From DQ towards DQG, one inequality at a time: thioformamide (H₂NCHS) with C–S at 3.3 Å, (8e, 7o)

The model geometry is planar Cs, with these bond lengths in Å: C–N 1.34; C–S 1.64; N–H1 1.01; N–H2 1.01; C–H3 1.10. Angles: S–C–N 126°, H1–N–C 122°, H2–N–C 119°, H3–C–N 112°. Dihedral: H1–N–C–S 180°. From there C–S is set to 3.3 Å, the pieces moving rigidly. H is the Coulomb Hamiltonian of 8 electrons in the 7 natural orbitals of a ¹A′ CASSCF/cc-pVDZ solution, with 12 inner orbitals (11 a′, 1 a″) kept full. This finite model is defined by its integrals in double precision, and its lower bounds say nothing about the continuum.

Orbitals (Cs labels; main atomic weights; outer means beyond the valence shells):
1 (a″): S 3pπ
2 (a′): σ(C–N); N 2p 46%, C 2p 24%
3 (a′): on C; C 2p 61%, C 2s 27%
4 (a″): π(C–N); N 2p 75%, C 2p 24%
5 (a″): π*(C–N); C 2p 70%, N 2p 24%
6 (a′): partly outer
7 (a′): σ*(C–N); C 2p 41%, N 2p 24%, C 2s 16%

The determinant Φ with occupations |2222000⟩ lies at −491.4147 hartree. E is H's lowest singlet eigenvalue, in millihartree (mEh) from there, and −E will be called the correlation energy. Starting from the DQ lower bound, how much does each short violated inequality of type G buy?

Energy bounds are rounded outwards (lower ones down, upper ones up). The gaps and percentages that follow come from the printed numbers.

⟨H⟩ is linear in the one- and two-electron density matrices (the moments), so its minimum under conditions that every state obeys is a lower bound, here certified in interval arithmetic. The minimizing moments are called the optimum. With annihilators a, occupations n = a†a and their total N, ⟨B†B⟩ ≥ 0 for any linear combination B of monomials aa (D), a†a† (Q) or a†a (G). The moments are spin-invariant, and obey the sum rules ⟨X(N − 8)⟩ = ⟨XS_z⟩ = 0 for X = 1 or a†a.

Full CI (254 ¹A′ functions) gives a state Ψ with the leading weights |2222000⟩ 0.952, |2220200⟩ 0.015, |2202020⟩ 0.011, |2121101⟩ 0.0087, |2022002⟩ 0.0034, |2211110⟩ 0.0016 and occupations 2.000, 1.980, 1.967, 1.955, 0.049, 0.028, 0.022. Ψ proves E ≤ −77.35 and is numerically exact, so a lower bound's gap to that is its own slack. DQ gives E ≥ −346.4, a gap of 348% of the correlation energy, and DQG gives E ≥ −82.88 (7.1%, in 0.3 s). Each step below finds a few monomials that expose a violation in the last optimum, imposes the condition on all their combinations (a small block of its matrix), and minimizes again. Progress is given as a share of the way from DQ to DQG. Moments are uncertified, and those of the DQ optimum include the occupations 1.996, 1.856, 1.853, 1.847, 0.157, 0.147, 0.145.

Step 1. The optimum violates G on orbitals 2 [σ(C–N)], 3 [on C], 6 [partly outer] and 7 [σ*(C–N)]. Take B₁ = a†₆↑a₃↑, B₂ = a†₂↑a₇↑ and B₃ = a†₂↓a₇↓.
rounded mean of | Ψ | DQ
B₁†B₁ = n₃↑(1−n₆↑) = n₃↑ − n₃↑n₆↑ | 0.983 | 0.926
B₂†B₂ = (1−n₂↑)n₇↑ = n₇↑ − n₂↑n₇↑ | 0.009 | 0.072
B₃†B₃ = (1−n₂↓)n₇↓ = n₇↓ − n₂↓n₇↓ | 0.009 | 0.072
B₁†B₂ = a†₃↑a₆↑a†₂↑a₇↑ = −a†₂↑a†₃↑a₇↑a₆↑ | −0.015 | −0.259
B₁†B₃ = a†₃↑a₆↑a†₂↓a₇↓ = −a†₂↓a†₃↑a₇↓a₆↑ | −0.019 | −0.267
B₂†B₃ = a†₇↑a₂↑a†₂↓a₇↓ = −a†₂↓a†₇↑a₇↓a₂↑ | 0.004 | 0.000
For B = B₁ + 2B₂ + 2B₃, the last column gives ⟨B†B⟩ = 0.926 + 4×0.072 + 4×0.072 − 4×0.259 − 4×0.267 + 8×0.000 = −0.602, against 0.951 in Ψ. Then E ≥ −332.7, up by 13.7, and 5.2% of the way.

Step 2. The optimum violates G on orbitals 2 [σ(C–N)], 3 [on C], 4 [π(C–N)], 5 [π*(C–N)], 6 [partly outer] and 7 [σ*(C–N)]. Take B₁ = a†₅↓a₄↓, B₂ = a†₃↓a₆↓ and B₃ = a†₂↑a₇↑.
rounded mean of | Ψ | after step 1
B₁†B₁ = n₄↓(1−n₅↓) = n₄↓ − n₄↓n₅↓ | 0.975 | 0.920
B₂†B₂ = (1−n₃↓)n₆↓ = n₆↓ − n₃↓n₆↓ | 0.013 | 0.070
B₃†B₃ = (1−n₂↑)n₇↑ = n₇↑ − n₂↑n₇↑ | 0.009 | 0.070
B₁†B₂ = a†₄↓a₅↓a†₃↓a₆↓ = −a†₃↓a†₄↓a₆↓a₅↓ | 0.013 | 0.242
B₁†B₃ = a†₄↓a₅↓a†₂↑a₇↑ = −a†₂↑a†₄↓a₇↑a₅↓ | 0.054 | 0.237
B₂†B₃ = a†₆↓a₃↓a†₂↑a₇↑ = −a†₂↑a†₆↓a₇↑a₃↓ | 0.004 | −0.020
For B = B₁ − 2B₂ − 2B₃, the last column gives ⟨B†B⟩ = 0.920 + 4×0.070 + 4×0.070 − 4×0.242 − 4×0.237 − 8×0.020 = −0.596, against 0.827 in Ψ. Then E ≥ −319.4, up by 13.3, and 10% of the way.

Step 3. The optimum violates G on orbitals 3 [on C], 4 [π(C–N)], 5 [π*(C–N)] and 6 [partly outer]. Take B₁ = a†₅↓a₄↓, B₂ = a†₄↑a₅↑ and B₃ = a†₃↑a₆↑.
rounded mean of | Ψ | after step 2
B₁†B₁ = n₄↓(1−n₅↓) = n₄↓ − n₄↓n₅↓ | 0.975 | 0.909
B₂†B₂ = (1−n₄↑)n₅↑ = n₅↑ − n₄↑n₅↑ | 0.022 | 0.076
B₃†B₃ = (1−n₃↑)n₆↑ = n₆↑ − n₃↑n₆↑ | 0.013 | 0.066
B₁†B₂ = a†₄↓a₅↓a†₄↑a₅↑ = a†₄↑a†₄↓a₅↓a₅↑ | −0.124 | −0.275
B₁†B₃ = a†₄↓a₅↓a†₃↑a₆↑ = −a†₃↑a†₄↓a₆↑a₅↓ | 0.024 | 0.193
B₂†B₃ = a†₅↑a₄↑a†₃↑a₆↑ = −a†₃↑a†₅↑a₆↑a₄↑ | −0.007 | 0.022
For B = B₁ + 2B₂ − 2B₃, the last column gives ⟨B†B⟩ = 0.909 + 4×0.076 + 4×0.066 − 4×0.275 − 4×0.193 − 8×0.022 = −0.571, against 0.579 in Ψ. Then E ≥ −308.2, up by 11.2, and 14% of the way.

Step 4. The optimum violates G on orbitals 1 [S 3pπ], 2 [σ(C–N)] and 7 [σ*(C–N)]. Take B₁ = a†₁↑a₂↓ and B₂ = a†₁↑a₇↓.
rounded mean of | Ψ | after step 3
B₁†B₁ = (1−n₁↑)n₂↓ = n₂↓ − n₁↑n₂↓ | 0.000 | 0.007
B₂†B₂ = (1−n₁↑)n₇↓ = n₇↓ − n₁↑n₇↓ | 0.000 | −0.006
B₁†B₂ = (1 − n₁↑)a†₂↓a₇↓ | 0.000 | 0.022
The last column's −0.006 for B₂ is already impossible, and the cross term makes it worse. For B = B₁ − B₂, ⟨B†B⟩ = 0.007 − 0.006 − 2×0.022 = −0.043, against 0.000 in Ψ. Then E ≥ −307.3, up by 0.9, and 15% of the way.

Step 5. The optimum violates G on orbitals 2 [σ(C–N)], 4 [π(C–N)], 5 [π*(C–N)] and 7 [σ*(C–N)]. Take B₁ = a†₇↓a₂↓, B₂ = a†₅↑a₄↑ and B₃ = a†₂↑a₇↑.
rounded mean of | Ψ | after step 4
B₁†B₁ = n₂↓(1−n₇↓) = n₂↓ − n₂↓n₇↓ | 0.988 | 0.933
B₂†B₂ = n₄↑(1−n₅↑) = n₄↑ − n₄↑n₅↑ | 0.975 | 0.907
B₃†B₃ = (1−n₂↑)n₇↑ = n₇↑ − n₂↑n₇↑ | 0.009 | 0.066
B₁†B₂ = a†₂↓a₇↓a†₅↑a₄↑ = −a†₂↓a†₅↑a₇↓a₄↑ | −0.007 | −0.001
B₁†B₃ = a†₂↓a₇↓a†₂↑a₇↑ = a†₂↑a†₂↓a₇↓a₇↑ | −0.060 | −0.237
B₂†B₃ = a†₄↑a₅↑a†₂↑a₇↑ = −a†₂↑a†₄↑a₇↑a₅↑ | 0.034 | 0.210
For B = B₁ − B₂ + 4B₃, the last column gives ⟨B†B⟩ = 0.933 + 0.907 + 16×0.066 + 2×0.001 − 8×0.237 − 8×0.210 = −0.678, against 1.369 in Ψ. Then E ≥ −302.0, up by 5.3, and 17% of the way.

Step 6. The optimum violates G on orbitals 1 [S 3pπ] and 5 [π*(C–N)]. For B = a†₁↑a₅↓, B†B = (1−n₁↑)n₅↓ = n₅↓ − n₁↑n₅↓ has the rounded mean 0.000 in Ψ, but −0.017 in that optimum. Then E ≥ −301.2, up by 0.8, and 17% of the way.

Step 7. The optimum violates G on orbitals 2 [σ(C–N)], 4 [π(C–N)], 5 [π*(C–N)] and 7 [σ*(C–N)]. Take B₁ = a†₅↓a₄↓, B₂ = a†₄↑a₅↑ and B₃ = a†₂↑a₇↑.
rounded mean of | Ψ | after step 6
B₁†B₁ = n₄↓(1−n₅↓) = n₄↓ − n₄↓n₅↓ | 0.975 | 0.907
B₂†B₂ = (1−n₄↑)n₅↑ = n₅↑ − n₄↑n₅↑ | 0.022 | 0.076
B₃†B₃ = (1−n₂↑)n₇↑ = n₇↑ − n₂↑n₇↑ | 0.009 | 0.067
B₁†B₂ = a†₄↓a₅↓a†₄↑a₅↑ = a†₄↑a†₄↓a₅↓a₅↑ | −0.124 | −0.214
B₁†B₃ = a†₄↓a₅↓a†₂↑a₇↑ = −a†₂↑a†₄↓a₇↑a₅↓ | 0.054 | 0.206
B₂†B₃ = a†₅↑a₄↑a†₂↑a₇↑ = −a†₂↑a†₅↑a₇↑a₄↑ | −0.011 | −0.002
For B = B₁ + 2B₂ − 2B₃, the last column gives ⟨B†B⟩ = 0.907 + 4×0.076 + 4×0.067 − 4×0.214 − 4×0.206 + 8×0.002 = −0.185, against 0.475 in Ψ. Then E ≥ −298.7, up by 2.5, and 18% of the way.

Step 8. The optimum violates G on orbitals 3 [on C], 4 [π(C–N)] and 6 [partly outer]. Take B₁ = a†₄↑a₆↓ and B₂ = a†₄↑a₃↓.
rounded mean of | Ψ | after step 7
B₁†B₁ = (1−n₄↑)n₆↓ = n₆↓ − n₄↑n₆↓ | 0.001 | 0.043
B₂†B₂ = n₃↓(1−n₄↑) = n₃↓ − n₃↓n₄↑ | 0.021 | 0.008
B₁†B₂ = (1 − n₄↑)a†₆↓a₃↓ | 0.001 | 0.034
In the last column the cross term's size exceeds the Cauchy–Schwarz limit √(0.043×0.008) = 0.019. For B = B₁ − B₂, ⟨B†B⟩ = 0.043 + 0.008 − 2×0.034 = −0.017, against 0.020 in Ψ. Then E ≥ −298.3, up by 0.4, and 18% of the way.

Step 9. The optimum violates G on orbitals 2 [σ(C–N)], 3 [on C], 6 [partly outer] and 7 [σ*(C–N)]. Take B₁ = a†₆↓a₃↓, B₂ = a†₇↑a₂↑ and B₃ = a†₃↑a₆↑.
rounded mean of | Ψ | after step 8
B₁†B₁ = n₃↓(1−n₆↓) = n₃↓ − n₃↓n₆↓ | 0.983 | 0.934
B₂†B₂ = n₂↑(1−n₇↑) = n₂↑ − n₂↑n₇↑ | 0.988 | 0.931
B₃†B₃ = (1−n₃↑)n₆↑ = n₆↑ − n₃↑n₆↑ | 0.013 | 0.065
B₁†B₂ = a†₃↓a₆↓a†₇↑a₂↑ = −a†₃↓a†₇↑a₆↓a₂↑ | 0.004 | 0.005
B₁†B₃ = a†₃↓a₆↓a†₃↑a₆↑ = a†₃↑a†₃↓a₆↓a₆↑ | −0.106 | −0.217
B₂†B₃ = a†₂↑a₇↑a†₃↑a₆↑ = −a†₂↑a†₃↑a₇↑a₆↑ | −0.015 | −0.197
For B = B₁ + B₂ + 4B₃, the last column gives ⟨B†B⟩ = 0.934 + 0.931 + 16×0.065 + 2×0.005 − 8×0.217 − 8×0.197 = −0.397, against 1.219 in Ψ. Then E ≥ −296.3, up by 2.0, and 19% of the way.

Step 10. The optimum violates G on orbitals 3 [on C] and 4 [π(C–N)]. Take B₁ = a†₄↓a₃↓ and B₂ = a†₃↑a₄↑.
rounded mean of | Ψ | after step 9
B₁†B₁ = n₃↓(1−n₄↓) = n₃↓ − n₃↓n₄↓ | 0.022 | 0.011
B₂†B₂ = (1−n₃↑)n₄↑ = n₄↑ − n₃↑n₄↑ | 0.015 | −0.002
B₁†B₂ = a†₃↓a₄↓a†₃↑a₄↑ = a†₃↑a†₃↓a₄↓a₄↑ | 0.005 | 0.014
The last column's −0.002 for B₂ is already impossible, and the cross term makes it worse. For B = B₁ − B₂, ⟨B†B⟩ = 0.011 − 0.002 − 2×0.014 = −0.019, against 0.027 in Ψ. Then E ≥ −296.1, up by 0.2, and 19% of the way.

Some later steps, taken in the same way:
step | type | the block's lowest eigenvalue | E ≥ | of the way | gap over −E
15 | G | −0.0091 | −292.1 | 21% | 278%
20 | G | −0.0063 | −291.2 | 21% | 276%
30 | G | −0.0022 | −288.4 | 22% | 273%
40 | G | −0.0035 | −288.0 | 22% | 272%

At step 10, withdrawing the block of step 1, 2, 3, 4, 5, 6, 7, 8, 9 or 10 would cost 11.6, 9.1, 4.7, 1.8, 2.8, 0.2, 2.8, 1.4, 1.7 or 0.2 mEh. After step 40, the whole matrix still has an eigenvalue of −0.64 in G.